Zero-point energy of FAgCl⁻ with the exact kinetic energy

In FAgCl⁻, let ρ₁ and ρ₂ be the vectors from the central Ag to F and Cl, in units of 2.04 and 2.348 Å, and θ the angle between them. Put uᵢ = 1/|ρᵢ|, zᵢ = 1 − uᵢ and d = cos θ + 1. With the commonest isotopes and the centre of mass removed, in cm⁻¹,

H = −0.2132∇₁² − 0.08744∇₂² − (0.1947∇₁ + 0.1691∇₂)² + V₁ + V₂ + (0.2132u₁² + 0.08744u₂²)(45900d − 11000d²) + W,
V₁ = 189000z₁² − 316000z₁³ + 30000000z₁⁶,
V₂ = 176000z₂² − 356000z₂³ + 50000000z₂⁶,
W = −2900z₁z₂.

The potential was fitted to B3LYP/def2-TZVPPD gradients near equilibrium, except for the sixth powers, which were added to keep each Vᵢ above most of its quadratic term. The bend had its last coefficient reduced in size, to leave it one minimum. The rounded numbers define H. Bound the lowest of its levels E₀ ≤ E₁ ≤ … with zero angular momentum. All claims are about this model, not about experiment.

Bounds, including any figure marked "at least", are rounded outwards (lower ones down, upper ones up), and the coefficients of inequalities in the safe direction. Gaps and percentages come from the printed bounds.

Three steps lead to a solvable operator below H. The term with the sum of gradients is the central Ag atom's kinetic energy, which is nonnegative and is dropped. By Sturm's theorem V₁ ≥ 156000z₁² and V₂ ≥ 143000z₂². And completing squares, −2900z₁z₂ ≥ −1190z₁² − 1770z₂².

At zero angular momentum ψ depends only on the lengths ρᵢ and on c = cos θ, and on ρ₁ρ₂ψ each −∇ᵢ² acts as −∂²/∂ρᵢ² + uᵢ²L², with L² = −∂_c(1 − c²)∂_c. What is left therefore separates, since both bonds see the same angular operator L² + 45900d − 11000d². Its lowest levels λ are at least 302.24, 905.77 and 1506.84, as found in Legendre polynomials with the potential among high degrees replaced by its minimum.

Each bond is then a Kratzer problem k(−∂²/∂ρ² + λu²) + Dz², with levels D(1 − g/n²) for g = D/k and n = v + ½ + √(g + λ + ¼), v = 0, 1, …. For Ag–F, k = 0.2132 and D = 156000 − 1190 = 154810, so g ≈ 726126 and the lowest has n − √g ≈ 0.677472 and an energy of at least 245.86. For Ag–Cl, k = 0.08744 and D = 143000 − 1770 = 141230, so g ≈ 1615160 and the lowest has n − √g ≈ 0.619001 and an energy of at least 137.47. Adding the two bonds' energies at the same λ, for quanta (v₁, v₂, angular), gives E₀ ≥ 383.33 from (0, 0, 0), E₁ ≥ 564.23 from (0, 0, 1), E₂ ≥ 605 from (0, 1, 0) and E₃ ≥ 744.15 from (0, 0, 2) (200 ms).

That bound on E₀ is 83.2 under the best upper bound below, or 18% of E₀. In the best trial state below (uncertified), the central atom's kinetic energy accounts for 47.7 of it, the lowered stretching curves for 30.6 and the cross terms for 1.5; the other 3.4 is gained by relaxing the state.

Now take ρ₁^869.6 exp(−868ρ₁) ρ₂^1233.7 exp(−1232ρ₂) (1 − cos θ)^252 times a polynomial in ρ₁, ρ₂ and cos θ. All integrals are rational multiples of its norm (3.2 s). The Ritz energy ε is an upper bound, and with E₁ ≥ 564.23 and the variance σ², Temple's lower bound is ε − σ²/(564.23 − ε), provided that the denominator is positive.

degree | functions | ε | σ² | Temple's bound | gap/E₀
0 | 1 | 468.2 | 1224 | 455.4 | 2.7%
2 | 10 | 466.8 | 172.1 | 464.9 | 0.41%
4 | 35 | 466.564 | 3.751 | 466.525 | 0.0084%
6 | 84 | 466.56191 | 0.04310 | 466.56146 | 9.6×10⁻⁵%
8 | 165 | 466.561887 | 0.0003500 | 466.561882 | 1.1×10⁻⁶%

So 466.561882 ≤ E₀ ≤ 466.561887 for FAgCl⁻. The harmonic frequencies of this H are 442.23, 276.30, 109.32 and 109.32, and half their sum, 468.585, is too high by at least 2.0. The best state has ⟨z₁⟩ = 0.00301, ⟨z₂⟩ = 0.00226 and ⟨d⟩ = 0.0040, uncertified.

Gaps and ratios use the printed bounds unless stated. Intermediate decimals and uncertified values are each rounded from full precision, but the half sum and the gain from relaxing use the printed ones. The final lower bound is the row of degree 8.